He⁺ in a spherical cavity with a screening cloud: Temple and Lehmann bounds

In atomic units, H = −½∇² − 2/r + 0.75 − 0.0625r² acts in the 3D continuum region r < 2, with ψ = 0 at r = 2. The terms after the first two are the potential of a uniform cloud of charge −1 that fills the ball. Enclose E, the lowest level with ℓ = 0. Levels are counted within that sector.

Bounds, including intermediate ones, are rounded outwards (lower ones down, upper ones up). Gaps and percentages come from the printed numbers.

If E < ρ ≤ E₂, the second level, then (H − E)(H − ρ) ≥ 0. That gives Temple's E ≥ ⟨H⟩ − variance/(ρ − ⟨H⟩) whenever ⟨H⟩ < ρ. The terms 0.75 − 0.0625r² are at least 0.5. Removing the wall at r = 2 lowers every level, to the Coulomb level n = 2, so E₂ ≥ −2²/(2·2²) + 0.5 = 0. A share 0.64 of the kinetic energy holds −2/r above its level n = 1, −2/0.64. The other 0.36 sees the empty cavity, whose second level exceeds 4.934, so E₂ ≥ 0.36·4.934 − 2/0.64 + 0.5 ≥ −0.8488. The tangent 2/r ≤ (1/8)/r² + 8 turns the empty cavity's Bessel order 1/2 into 0. That function's second positive zero exceeds 5.52, so E₂ ≥ 5.52²/8 − 8 + 0.5 ≥ −3.692. Take ρ = 0.

Put r = 2x and write the radial function as f(x). On 0 < x < 1,
  Hf = [−x f″ − 2f′ − (8 − 6x + 2x³)f]/(8x).
The measure is x² dx, and f needs f(1) = 0. The first four basis functions are
  f₁ = 1 − x,  Hf₁ = −(3/4)/x + 7/4 − (3/4)x − (1/4)x² + (1/4)x³
  f₂ = x − x²,  Hf₂ = −(1/4)/x − 1/4 + (7/4)x − (3/4)x² − (1/4)x³ + (1/4)x⁴
  f₃ = x² − x³,  Hf₃ = −3/4 + ½x + (7/4)x² − (3/4)x³ − (1/4)x⁴ + (1/4)x⁵
  f₄ = x³ − x⁴,  Hf₄ = −(3/2)x + (3/2)x² + (7/4)x³ − (3/4)x⁴ − (1/4)x⁵ + (1/4)x⁶
i, j | ⟨fᵢ, fⱼ⟩ | ⟨fᵢ, Hfⱼ⟩ | ⟨Hfᵢ, Hfⱼ⟩
1, 1 | 1/30 | −2/105 | 2033/20160
1, 2 | 1/60 | −1/672 | 2461/40320
2, 2 | 1/105 | 31/5040 | 893/15840
1, 3 | 1/105 | 1/504 | 4469/110880
2, 3 | 1/168 | 17/2520 | 12143/221760
3, 3 | 1/252 | 401/55440 | 47483/720720
1, 4 | 1/168 | 13/5040 | 961/27720
2, 4 | 1/252 | 67/11088 | 10765/192192
3, 4 | 1/360 | 739/110880 | 105467/1441440
4, 4 | 1/495 | 115/18018 | 877/10296

Alone, f₁ has ⟨H⟩ = −4/7 ≈ −0.5714 and variance 2.6988. Subtracting 2.6988/0.5714 ≈ 4.72 gives E ≥ −5.30.
The 2×2 secular equation 1344ε² − 2480ε − 4043 = 0 has roots −1.0419 and 2.8872 (rounded up), so E ≤ −1.0419. Lehmann's vector, which maximizes the Temple bound, is near
  f = 3f₁ − 2f₂ = 3 − 5x + 2x²,
  Hf = −(7/4)/x + 23/4 − (23/4)x + (3/4)x² + (5/4)x³ − ½x⁴,
with ⟨H⟩ = −325/348 ≈ −0.934 and variance 2.029. Subtracting 2.029/0.934 ≈ 2.17 gives E ≥ −3.11.
The 3×3 secular equation 12672ε³ − 136320ε² + 104388ε + 341585 = 0 has roots −1.1961, 2.3455 and 9.6083 (rounded up), so E ≤ −1.1961. Lehmann's vector is near
  f = 5f₁ − 9f₂ + 5f₃ = 5 − 14x + 14x² − 5x³,
  Hf = −(3/2)/x + 29/4 − 17x + (57/4)x² − (1/4)x³ − (7/2)x⁴ + (5/4)x⁵,
with ⟨H⟩ = −9489/8008 ≈ −1.185 and variance 0.8695. Subtracting 0.8695/1.185 ≈ 0.734 gives E ≥ −1.919.
The 4×4 secular equation ε⁴ − 30.6678ε³ + 211.129ε² − 119.374ε − 515.688 ≈ 0 has roots −1.2173, 2.3447, 8.6483 and 20.893 (rounded up), so E ≤ −1.2173. Lehmann's vector is near
  f = 8f₁ − 21f₂ + 23f₃ − 9f₄ = 8 − 29x + 44x² − 32x³ + 9x⁴,
  Hf = −(3/4)/x + 2 − (71/4)x + (81/2)x² − (103/4)x³ − (17/4)x⁴ + 8x⁵ − (9/4)x⁶,
with ⟨H⟩ ≈ −1.2157 and variance 0.09832. Subtracting 0.09832/1.216 ≈ 0.0809 gives E ≥ −1.2966.

More polynomials close the gap, which is given relative to Δ = E₂ − E ≈ 3.56:
functions | Ritz upper | Temple with Ritz's vector | Lehmann lower | gap/Δ | seconds
1 | −0.5 | −5.3 | −5.3 | 1.3 | 0.001
2 | −1.0 | −3.5 | −3.1 | 0.59 | 0.003
3 | −1.19 | −1.92 | −1.88 | 0.19 | 0.004
4 | −1.217 | −1.314 | −1.288 | 0.020 | 0.004
6 | −1.21886 | −1.21915 | −1.21901 | 4.2e-5 | 0.007
8 | −1.218870121 | −1.218870263 | −1.218870177 | 1.6e-8 | 0.01

The lower bound that each floor gives, with four functions (the last is min Hψ/ψ for a polynomial with one node):
floor | ρ | Lehmann
free atom | 0 | −1.2877
shared kinetic energy | −0.8488 | −1.4567
inverse-square tangent | −3.692 | no bound
local energy | 2.34 | −1.2220
At ρ = 0, raising the lower bound from −1.288 to −1.218870177 closes 97.4% of the 4-function gap.

Local-energy bounds on the lowest level at four values of ℓ:
ℓ | lower | upper
0 | −1.2189 | −1.2188
1 | 1.2425 | 1.2426
2 | 3.1317 | 3.1318
3 | 5.2040 | 5.2041
So E lies below every level of ℓ = 1, 2 and 3.